A two-dimensional donor with Rashba coupling, in a Zeeman field

In effective atomic units, H = ½p² + ½(σ_xp_y − σ_yp_x) − σ_z − 1/r, with Pauli matrices σ. Enclose E, the lowest level with J_z = L_z + σ_z/2 = 1/2, in the 2D continuum.

Bounds, including intermediate ones, are rounded outwards (lower ones down, upper ones up), and each ε up to which W ≥ 0 is proved is rounded down. Gaps and percentages come from the printed numbers.

Without the attraction, H₀ has the lowest band ½p² − √((½p_y)² + (½p_x)² + 1²). At its minimum the spin lies along the field, and the energy is E₀ = −1.

Absorbing the coupling into a matrix gauge field costs at most (0.25 + 0.25)/2, so the diamagnetic inequality gives E ≥ −2 − 0.25 − 1 = −3.25. Giving 0.415p² to the attraction puts its lowest level in this sector, n = 1/2, at −2/0.83. Then the band of H₀ − 0.415p² starts at −0.5²/0.34 − 0.17·1²/0.5 = −457/425. Together, E ≥ −3.485. From above, the trial function e^(−λr) with n, m, spin = 1/2, 0, ↑ has ⟨H⟩ = 0.5λ² − 2λ − 1, and λ = 2 gives E ≤ −3.

To prove E ≥ ε, show that H − ε has no negative eigenvalue. For a share t of the kinetic energy, write H − ε = [t(p² + λ²)/2 − 1/r] + W. The bracket is diagonal in the Sturmians, which are Coulomb functions with the common exponent λ and ⟨1/r⟩ = 1. Its entries are tλn − 1, with n = radial nodes + |m| + ½, so only the first few are negative. If W ≥ 0, then W ≥ WP(PWP)⁻¹PW for any projector P (Aronszajn), and with P on a few Sturmians that leaves a finite matrix. For one function φ, with w = ⟨s, Wφ⟩ on each Sturmian s, the determinant changes sign, so that one negative eigenvalue is lifted, if ⟨φ, Wφ⟩ + Σw²/(tλn − 1) < 0. Sturmians left out of a table have w = 0.

Take t = 0.846, λ = 2.2 and ε = −3.174. Then the band of H₀ − 0.423p² starts at −0.5²/0.308 − 0.154·1²/0.5 ≥ −1.11969. That is at least ε + tλ²/2 = −1.12668, so W ≥ 0. For the single Sturmian φ with n, m, spin = 1/2, 0, ↑,
  Wφ = [0.1694/r + 0.754 + ½(σ_xp_y − σ_yp_x) − σ_z]φ.
The table has each operator's element between s and φ at λ = 1. By scaling, w is their sum with the weights 0.754/2.2 ≈ 0.34273, 0.5 and −1/2.2 ≈ −0.45455, plus 0.1694 for s = φ.
s (n, m, spin) | overlap | σ_xp_y − σ_yp_x | σ_z | w | tλn − 1 | w²/(tλn − 1)
1/2, 0, ↑ | 1/2 | 0 | 1/2 | 0.1135 | −0.0694 | −0.1856
3/2, 0, ↑ | −1/2 | 0 | −1/2 | 0.05591 | 1.7918 | 0.001745
3/2, 1, ↓ | 0 | √2/2 | 0 | 0.3536 | 1.7918 | 0.06978
The last column and ⟨φ, Wφ⟩ = 0.1135 add up to −5.8e-4 < 0. That lifts the bracket's only negative entry, so E ≥ −3.174.

A mixture φ = Σ c·s does better, at t = 0.68, λ = 2.5 and ε = −3.16. Then the band of H₀ − 0.34p² starts at −1. That covers ε + tλ²/2 = −1.035. With ⟨X⟩ for ⟨s, Xφ⟩ at λ = 2.5,
  w = ⟨s, Wφ⟩ = 0.8·n·c + 0.035⟨1⟩ + 0.5⟨σ_xp_y − σ_yp_x⟩ − ⟨σ_z⟩.
s (n, m, spin) | c | ⟨1⟩ | ⟨σ_xp_y − σ_yp_x⟩ | ⟨σ_z⟩ | w | tλn − 1 | w²/(tλn − 1)
1/2, 0, ↑ | 8 | 1.8000 | −0.70711 | 1.8000 | 1.1094 | −0.15 | −8.2051
3/2, 0, ↑ | −1 | −2.2000 | 0 | −2.2000 | 0.92300 | 1.55 | 0.54963
3/2, 1, ↓ | −1 | −0.60000 | 5.6569 | 0.60000 | 1.0075 | 1.55 | 0.65488
5/2, 0, ↑ | 0 | 0.400000 | 0.707107 | 0.400000 | −0.032447 | 3.25 | 3.24e-4
5/2, 1, ↓ | 0 | 0.346410 | −1.22474 | −0.346410 | −0.25384 | 3.25 | 0.0198
Here Σ cw = 6.945 and the last column sums to −6.980. Their total is negative, so E ≥ −3.16.

Now P takes all Sturmians with n ≤ N. The upper bound is Rayleigh–Ritz's in the same shells, with its own λ, and both are checked in interval arithmetic.
N | functions | λ | t | lower | upper | gap/binding | seconds, given λ
1/2 | 1 | 2.3 | 0.806 | −3.170 | −3.00 | 0.079 | 0.01
3/2 | 3 | 2.4 | 0.746 | −3.149067 | −3.14883 | 1.1e-4 | 0.01
5/2 | 5 | 2.3 | 0.8 | −3.1490527 | −3.1490513 | 6.5e-7 | 0.009
The binding energy obeys 2.1490513 ≤ E₀ − E ≤ 2.1490527, and relative gaps use its lower end. The earlier lower bounds fall short of the best upper one by 4.7% (diamagnetic inequality), 16% (shared kinetic energy), 1.2% (one-function projection) and 0.51% (mixture).

Perturbation theory from −2 adds −1 at first order, and −0.25 (|m| = 1) at second order. Its total, −3.250, is below the best lower bound by 4.7% of the binding energy.

At N = 3/2 and λ = 2.4, a small t leaves more Sturmians with tλn < 1, and a large t makes W ≥ 0 fail sooner:
t | 1/(tλ) | W ≥ 0 is proved up to ε = | lower
0.07 | 5.95 | −1.202 | none found
0.2 | 2.08 | −1.576 | −3.1547
0.4 | 1.04 | −2.152 | −3.14952
0.746 | 0.559 | −3.149 | −3.149067
0.87 | 0.479 | −3.728 | −3.728

The best Ritz function's moments (uncertified), with the first trial's in brackets, are ⟨1/r⟩ ≈ 4.11 (4.00), ⟨r⟩ ≈ 0.481 (0.500), ⟨σ_xp_y − σ_yp_x⟩ ≈ −0.600 (0) and ⟨σ_z⟩ ≈ 0.945 (1.00). The weights of abs(m) = 0 and 1 are 0.9725 and 0.0275.

Other levels, bounded the same way:
sector | level | lower | upper | level − E ≥ | ≤
J_z = −1/2 | 1 | −1.6420 | −1.6419 | 1.5070 | 1.5072
J_z = 3/2 | 1 | −1.2776 | −1.2775 | 1.8714 | 1.8716
J_z = −3/2 | 1 | −1.1087 | −1.1086 | 2.0403 | 2.0405

Varying a factor on the coupling, which leaves E₀ the same:
factor | binding at least | at most
0.3 | 2.0133 | 2.0134
0.7 | 2.0727 | 2.0728
1 | 2.1490 | 2.1491
1.4 | 2.2939 | 2.2940